Lattice gas on the breathing pyrochlore lattice, with a hard core, V₃, V₄ and V₄′

The infinite breathing pyrochlore lattice has sites (0,0,0), (2,2,0), (2,0,2), (0,2,2), repeated with periods (5,5,0), (5,0,5) and (0,5,5), with metric R² = x² + y² + z². Each site has an occupation n = 0 or 1, and H = Σ V nᵢnⱼ, counting each pair once, with couplings labelled by symmetry class. No two particles may form a pair of class 1 or 2.

class | R² | example | pairs per site
1 | 8 | (0,0,0) to (2,2,0) | 3/2
2 | 18 | (−3,−3,0) to (0,0,0) | 3/2
3 | 38 | (0,0,0) to (5,−3,2) | 6
4 | 50 | (0,0,0) to (−5,5,0) | 3
4′ | 50 | (0,0,0) to (5,5,0) | 3

Bound the least energy per site E₀ at each density θ from 0 to close packing, for (V₃, V₄, V₄′) = (12, 5, −4), (4, 3, −1) and (6, −3, 2).

With spatial averages θ = ⟨n⟩ and P = ⟨nᵢnⱼ⟩, the energy per site is E = 6V₃P₃ + 3V₄P₄ + 3V₄′P₄′. An inequality that holds in every state of a small cluster can be averaged over all the cluster's symmetry images. That makes it a linear constraint on these moments in any configuration, periodic or not. Below, a, b, c, … are the values on a cluster's sites, in order, and brackets give the classes of their pairs. Coexisting domains of two structures attain the chord between their points (θ, E). Kanamori's method proves a chord to be E₀ by writing E minus the chord as a sum of nonnegative terms.

For (12, 5, −4), E = 72P₃ + 15P₄ − 12P₄′. A search of periodic cells suggests these structures, with moments (θ, P₃, P₄, P₄′):
I: the empty lattice; (0, 0, 0, 0); E = 0
II: particles only at (2,0,−8), (0,0,0), (−8,2,0), (5,5,0), (−3,7,0), (0,−3,7), (−5,2,7), (2,5,7), with periods (10,10,0), (10,−10,0), (5,0,15) (48-site cell, space group C2); (1/6, 0, 0, 1/18); E = −2/3
III: particles only where x − z ≡ 3 mod 5 (4-site cell, space group R3m); (1/4, 0, 1/4, 1/4); E = 3/4

On the regular tetrahedron a (0,0,0), b (−5,5,0), c (−5,0,5), d (0,5,5) [ab, ac, bc in class 4; ad, bd, cd in 4′], the integer N = a+b+c−d has ⟨N⟩ = 2θ and ⟨N²⟩ = 4θ + 6P₄ − 6P₄′, so N(N−1) ≥ 0 gives L₁ = θ + 3P₄ − 3P₄′ ≥ 0.
Chord I–II is exact, as E + 4θ = 4L₁ + 72P₃ + 3P₄ ≥ 0.
On the 7-site cluster a (0,−3,−3), b (−3,0,−3), c (−3,−3,0), d (0,0,0), e (2,2,0), f (2,0,2), g (0,2,2) [ab, ac, ad, bc, bd, cd, de, df, dg, ef, eg, fg excluded; ae, af, be, bg, cf, cg in 3; ag, bf, ce in 4′], N = a+b+c+d+e+f+g has ⟨N⟩ = 7θ and ⟨N²⟩ = 7θ + 12P₃ + 6P₄′, so (N−1)(N−2) ≥ 0 gives L₂ = 1 − 7θ + 6P₃ + 3P₄′ ≥ 0.
On a (0,−5,−5), b (5,0,−5), c (7,0,−3), d (5,2,−3), e (5,−5,0), f (7,−3,0), g (0,0,0), k (2,2,0), l (5,−3,2), m (2,0,2), add these lines, whose means follow the arrows:
  2a − (c + d + f + k + l + m) → −4θ
  bf + bk + ce + ck + cl + df + dg + dm + em + fm + gl + kl → 12P₃
  be + bg + cm + dl + eg + fk → 6P₄
  −2(ab + ae + ag) → −6P₄′
Over 104 allowed states the least sum is −1, so L₃ = 1 − 4θ + 12P₃ + 6P₄ − 6P₄′ ≥ 0.
Chord II–III is exact, as E − (17θ − 7/2) = L₂ + (5/2)L₃ + 36P₃ ≥ 0.
On the regular tetrahedron a (0,0,0), b (2,2,0), c (2,0,2), d (0,2,2) [all pairs excluded], only one particle fits, so L₄ = 1 − 4θ ≥ 0.
Also 1/4 − θ = (1/4)L₄, so III is close-packed.

So at chemical potential μ the ground state has θ = 1/6 for −4 < μ < 17. A linear program at fixed θ also bounds E₀, starting from the range that the one-site moment leaves each term alone (Fréchet's inequalities). The table gives its bound at the θ of II and III as larger clusters are admitted, and the worst gap there, relative to |E| = 3/4 of III.

θ | 1/6 | 1/4 | gap
each term alone (Fréchet) | −2 | −3 | 500%
plus L on ≤ 4 sites | −2/3 | −1 | 233%
plus L on ≤ 7 sites | −2/3 | −1/2 | 167%
plus L on ≤ 10 sites | −2/3 | 3/4 | 0

For (4, 3, −1), E = 24P₃ + 9P₄ − 3P₄′. The candidates are:
I: θ = 0, E = 0
II: θ = 1/6, E = −1/6
IV: particles only where 5x + y + 3z ≡ 0, 6 mod 20 (8-site cell, space group Cc); (1/4, 1/24, 1/12, 1/6); E = 5/4

Chord I–II is exact, as E + θ = L₁ + 24P₃ + 6P₄ ≥ 0.
Chord II–IV is exact, as E − (17θ − 3) = L₁ + 2L₂ + L₃ ≥ 0.
So θ = 1/6 for −1 < μ < 17. At θ = 1/4 the linear program's bound, with Fréchet's inequalities always kept, drops from 5/4 to 9/8 without L₁, 0 without L₂ and 3/4 without L₃. No other single L matters there.

For (6, −3, 2), E = 36P₃ − 9P₄ + 6P₄′. The candidates are:
I: θ = 0, E = 0
V: particles only where x + y − z ≡ 4 mod 20 (8-site cell, space group R3m); (1/8, 0, 1/8, 0); E = −9/8
III: θ = 1/4, E = −3/4

On (0,0,0), (−5,5,0) [in class 4], L₅ = ⟨b(1−a)⟩ = θ − P₄ ≥ 0.
Chord I–V is exact, as E + 9θ = 9L₅ + 36P₃ + 6P₄′ ≥ 0.
On a (−5,0,−5), b (−3,2,−5), c (0,−3,−3), d (−3,0,−3), e (−5,2,−3), f (−5,−5,0), g (−3,−3,0), k (0,0,0), l (2,2,0), m (−3,−5,2), o (−5,−3,2), p (2,0,2), r (0,2,2), add:
  −6(c + d + g + k) → −24θ
  3(ac + bc + cf + cl + cm + cp) + do + dr + eg + ek + gr + ko → 24P₃
  −2(eo + er + or) − 6(af + bl + mp) → −24P₄
  3(ak + bg + dm + dp + fk + gl) + 2(ce + co + cr) → 24P₄′
Over 176 allowed states the least sum is −6, so L₆ = 1 − 4θ + 4P₃ − 4P₄ + 4P₄′ ≥ 0.
Chord V–III is exact, as E − (3θ − 3/2) = 3L₅ + (3/2)L₆ + 30P₃ ≥ 0.
So θ = 1/8 for −9 < μ < 3.

The searches whose results were kept took 0.2 s, with candidate clusters and inequalities already listed.